Weighted Anderson clusters for a spin-½ Heisenberg strip with three sites, two squares and one octagon per cell

Each cell n ∈ ℤ has spins aₙ, bₙ and cₙ of length ½ (ħ = 1), and

H = Σₙ [aₙ·cₙ + cₙ·aₙ₊₂ + aₙ·aₙ₊₁ + 0.5 (bₙ·cₙ₊₁ + cₙ·bₙ₊₁)].

Bound the ground-state energy per cell, e, by sharing each coupling among its copies in a finite cluster, equally and then optimally.

Gaps and percentage ranges come from the printed, rounded bounds, and the ranges are rounded outwards (lower ends down, upper ends up).

If the translates of K add up to H, then e is at least K's lowest level. All bounds are verified and rounded outwards. On the consecutive sites b₁, c₁, a₂, b₂, c₂, a₃ (written b₁…a₃), equal shares give

K = a₂·c₂ + c₁·a₃ + a₂·a₃ + (1/2) (b₁·c₂ + c₁·b₂).

The sectors of K begin at −1.881 for total spin 0 (5 multiplets), −1.715 for 1 (9), −0.759 for 2 (5) and 1 for 3 (1). The lowest is a root of 4λ³ + 10λ² + 2λ − 5. So e ≥ −1.881.

On c₁…c₃, equal shares give

K = (1/2) (a₂·c₂ + a₃·c₃ + b₂·c₃) + c₁·a₃ + a₂·a₃ + (1/4) (c₁·b₂ + c₂·b₃).

The sectors of K begin at −1.7872 for total spin ½ (14 multiplets), −1.366 for 3/2 (14), −0.778 for 5/2 (6) and 1 for 7/2 (1). So e ≥ −1.788.

The lowest multiplet has ⟨a₂·c₂⟩ = −0.52 and ⟨a₃·c₃⟩ = −0.22; ⟨c₁·b₂⟩ = −0.26 and ⟨c₂·b₃⟩ = −0.36. To first order, moving part of a positive coupling to a copy with a higher mean raises the level. Optimizing and rounding gives

K = a₃·c₃ + c₁·a₃ + a₂·a₃ + 0.5 b₂·c₃ + 0.5 c₁·b₂.

The sectors of K begin at −1.7121 for total spin ½, −1.7121 for 3/2, −1.065 for 5/2 and 1 for 7/2. The lowest is a root of 16λ³ + 40λ² + 21λ − 1. So e ≥ −1.713. These shares leave c₂ and b₃ out altogether. This cluster's −1.712 in the table below uses the shares before rounding.

Matrix-product states of bond dimension χ give e ≤ −1.174 (χ = 2), −1.310 (χ = 4), −1.360 (χ = 8), −1.370 (χ = 16), −1.372 (χ = 32) and −1.373 (χ = 48). For 11 of the 23 clusters tried, picked by their results, the table has the lower bound with equal shares, that level's total spin, and the bound with optimized shares. A gap is the distance to −1.373 as a fraction of |e| ≈ 1.373.

cluster | spins | states | equal shares | total spin | gap | optimized | gap | time
b₁…a₃ | 6 | 64 | −1.881 | 0 | 37% | −1.881 | 37% | 0.01 s
c₁…c₃ | 7 | 128 | −1.788 | ½ | 30% | −1.712 | 25% | 0.04 s
c₁…a₄ | 8 | 256 | −1.625 | 1 | 18% | −1.597 | 16% | 0.07 s
b₁…a₄ | 9 | 512 | −1.533 | 3/2 | 12% | −1.476 | 7.5% | 0.07 s
a₁…a₄ | 10 | 1024 | −1.571 | 1 | 14% | −1.473 | 7.3% | 0.2 s
b₁…b₄ | 10 | 1024 | −1.531 | 1 | 12% | −1.476 | 7.5% | 0.1 s
c₁…c₄ | 10 | 1024 | −1.617 | 0 | 18% | −1.560 | 14% | 0.2 s
c₁…a₅ | 11 | 2048 | −1.559 | ½ | 14% | −1.461 | 6.4% | 0.3 s
b₁…a₅ | 12 | 4096 | −1.520 | 0 | 11% | −1.458 | 6.2% | 2 s
a₁…a₅ | 13 | 8192 | −1.515 | ½ | 10% | −1.446 | 5.3% | 2 s
c₁…a₆ | 14 | 16384 | −1.495 | 1 | 8.9% | −1.430 | 4.2% | 5 s

So −1.430 ≤ e ≤ −1.373. The lower bound comes from the row c₁…a₆, whose shares are listed below. Optimized, b₁…a₄ already beats the −1.495 of 14 spins with equal shares. On c₁…a₅ optimizing gains 0.098. With the rest kept equal, reweighting aₙ·cₙ, cₙ·aₙ₊₂ and aₙ·aₙ₊₁ alone recovers 40% of the unrounded gain; bₙ·cₙ₊₁ and cₙ·bₙ₊₁ alone, 34% (separate gains need not add up).

On c₁…a₆, the rounded shares below, listed from left to right, prove e ≥ −1.430. At the optimum, some state of the lowest level gives all copies of a term one mean. The means are uncertified.

term | copies' means at equal shares | new shares | common mean at the optimum | trial state
aₙ·cₙ | −0.50, −0.33, −0.33, −0.33 | 0.04, 0.36, 0.44, 0.16 | −0.354 | −0.347
cₙ·aₙ₊₂ | −0.39, −0.36, −0.34, −0.44 | 0.16, 0.22, 0.38, 0.24 | −0.362 | −0.346
aₙ·aₙ₊₁ | −0.36, −0.32, −0.32, −0.38 | 0.14, 0.35, 0.35, 0.16 | −0.343 | −0.327
bₙ·cₙ₊₁ | −0.39, −0.36, −0.58 | 0.24, 0.24, 0.02 | −0.382 | −0.353
cₙ·bₙ₊₁ | −0.51, −0.30, −0.29, −0.27 | 0.02, 0.04, 0.22, 0.22 | −0.359 | −0.353

The classical energy is −1, so fluctuations deepen it by 37.3 to 43.0%. Linear spin-wave theory gives −1.3491, above [−1.430, −1.373].

With coupling J on bₙ·cₙ₊₁ and cₙ·bₙ₊₁, the cluster c₁…c₃ has these rounded best shares. The upper bounds use χ ≤ 16.

J | equal-share bound | shares of aₙ·cₙ | cₙ·bₙ₊₁ | e ≥ | e ≤
0.25 | −1.555 | 0, 1 | 0.25, 0 | −1.474 | −1.204
0.75 | −2.042 | 0, 1 | 0.75, 0 | −1.956 | −1.551
1 | −2.312 | 0, 1 | 1, 0 | −2.202 | −1.742
1.5 | −2.876 | 0, 1 | 1.5, 0 | −2.697 | −2.137